Model of an ion on a combination sideband and a blue sideband with a Stark term: lowest level of a sector

A doublet (σz = ±1, σ₊ = σ₋† = |↑⟩⟨↓|) couples to untruncated oscillators a and b. In units of a's quantum,
H = a†a + b†b + 0.1σz − 0.1σz a†a + 0.2(abσ₊ + a†b†σ₋) + 0.2(a†σ₊ + aσ₋).
Enclose the lowest energy E among the states that H connects to |0,0,↓⟩ (no quanta in a, none in b).

Bounds are rounded outwards (lower ones down, upper ones up). Gaps, misses and percentage errors come from the printed numbers.

abσ₊ annihilates |0,0,↓⟩, and a†σ₊ and a†b†σ₋ alternately generate |0,0,↓⟩, |1,0,↑⟩, |2,1,↓⟩, |3,1,↑⟩, |4,2,↓⟩, …. In this chain d(n) = ⟨n|H|n⟩ and β(n) = ⟨n−1|H|n⟩², counting sites from 0.
|2j,j,↓⟩: d(2j) = 2j + j − 0.1 + 0.1(2j) = 3.2j − 0.1, β(2j) = 0.04j(2j).
|2j+1,j,↑⟩: d(2j+1) = (2j+1) + j + 0.1 − 0.1(2j+1) = 2.8j + 1, β(2j+1) = 0.04(2j+1).
Thus d = −0.1, 1, 3.1, 3.8, 6.3, 6.6, 9.5, 9.4, … and β = 0, 0.04, 0.08, 0.12, 0.32, 0.2, 0.72, 0.28, ….

For any weight q > 0, a link can lower the energy by at most qψ(n)² + (β/q)ψ(n−1)², by a completed square. So H ≥ diag R, with R(n) = d(n) − q(n) − β(n+1)/q(n+1) and q(0) = 0. The weights q(2j) = 2j and q(2j+1) = 2j+1 give
R(2j) = 3.2j − 0.1 − 2j − 0.04 = 1.2j − 0.14,
R(2j+1) = 2.8j + 1 − (2j+1) − 0.04(j+1) = 0.76j − 0.04.
So R = −0.14, −0.04, 1.06, 0.72, 2.26, … and E ≥ R(0) = −0.14.

Now keep sites 0 to 3 exact. For the tail, q(2j) = 1.25(2j) and q(2j+1) = 1.25(2j+1) give
R(2j) = 3.2j − 0.1 − 1.25(2j) − 0.032 = 0.7j − 0.132,
R(2j+1) = 2.8j + 1 − 1.25(2j+1) − 0.032(j+1) = 0.268j − 0.282.
Beyond site 3, R(n) ≥ R(5) = 0.254 ≥ x = −0.1362, so there the pivots of H − x, eliminated inwards by p(n) = d(n) − x − β(n+1)/p(n+1), are at least q(n). From q(4) = 5, rounding down:
p(3): 3.9362 − 0.32/5 → 3.8722
p(2): 3.2362 − 0.12/3.8722 → 3.2052
p(1): 1.1362 − 0.08/3.2052 → 1.1112
p(0): 0.0362 − 0.04/1.1112 → 0.0002
All are positive, so E ≥ −0.1362. The state ψ = (50, −9, 1) has Σψ² = 2582 and Σdψ² = −250 + 81 + 3.1 = −165.9, and the links subtract 2(450√0.04 + 9√0.08) ≥ 185.09, so ⟨H⟩ ≤ (−165.9 − 185.09)/2582 ≤ −0.1359.

The coupling lowers the level by S = d(0) − E ≈ 0.0360. Each row is a separate certificate, whose pivots keep more digits than the worked ones.
last site kept | lower (pivots) | upper (chain cut there) | gap/S | time
1 | −0.13623 | −0.13523 | 0.028 | 3 ms
2 | −0.1360026 | −0.1359947 | 2.2e-4 | 4 ms
3 | −0.13600227 | −0.13600213 | 3.9e-6 | 4 ms
4 | −0.1360022333 | −0.1360022327 | 1.7e-8 | 4 ms

The bound −0.14 misses by 11% of S, of which 86% is ⟨R⟩ − R(0) and 14% the dropped squares. Uncertified, ⟨a†a⟩ ≈ 0.0319, ⟨b†b⟩ ≈ 2.46e-4 and ⟨σz⟩ ≈ −0.937.

Second-order perturbation theory about site 0 gives −0.1 − 0.04/1.1 ≈ −0.136364, which is too low by 1.0% of S. Fourth order adds (0.04/1.1²)(0.04/1.1 − 0.08/3.2) ≈ 0.000376, and the sum, −0.135988, is too high by 0.040% of S.

With the couplings scaled by λ, new round weights, and the miss and S taken from each row's upper bound:
λ | bound from the least R | E | its miss/S
0.25 | −0.102500 | [−0.102272, −0.102271] | 10%
0.5 | −0.110000 | [−0.109068, −0.109067] | 10%
1.5 | −0.19000 | [−0.18008, −0.18007] | 12%
2 | −0.2600 | [−0.2403, −0.2402] | 14%
3 | −0.4250 | [−0.4049, −0.4048] | 6.6%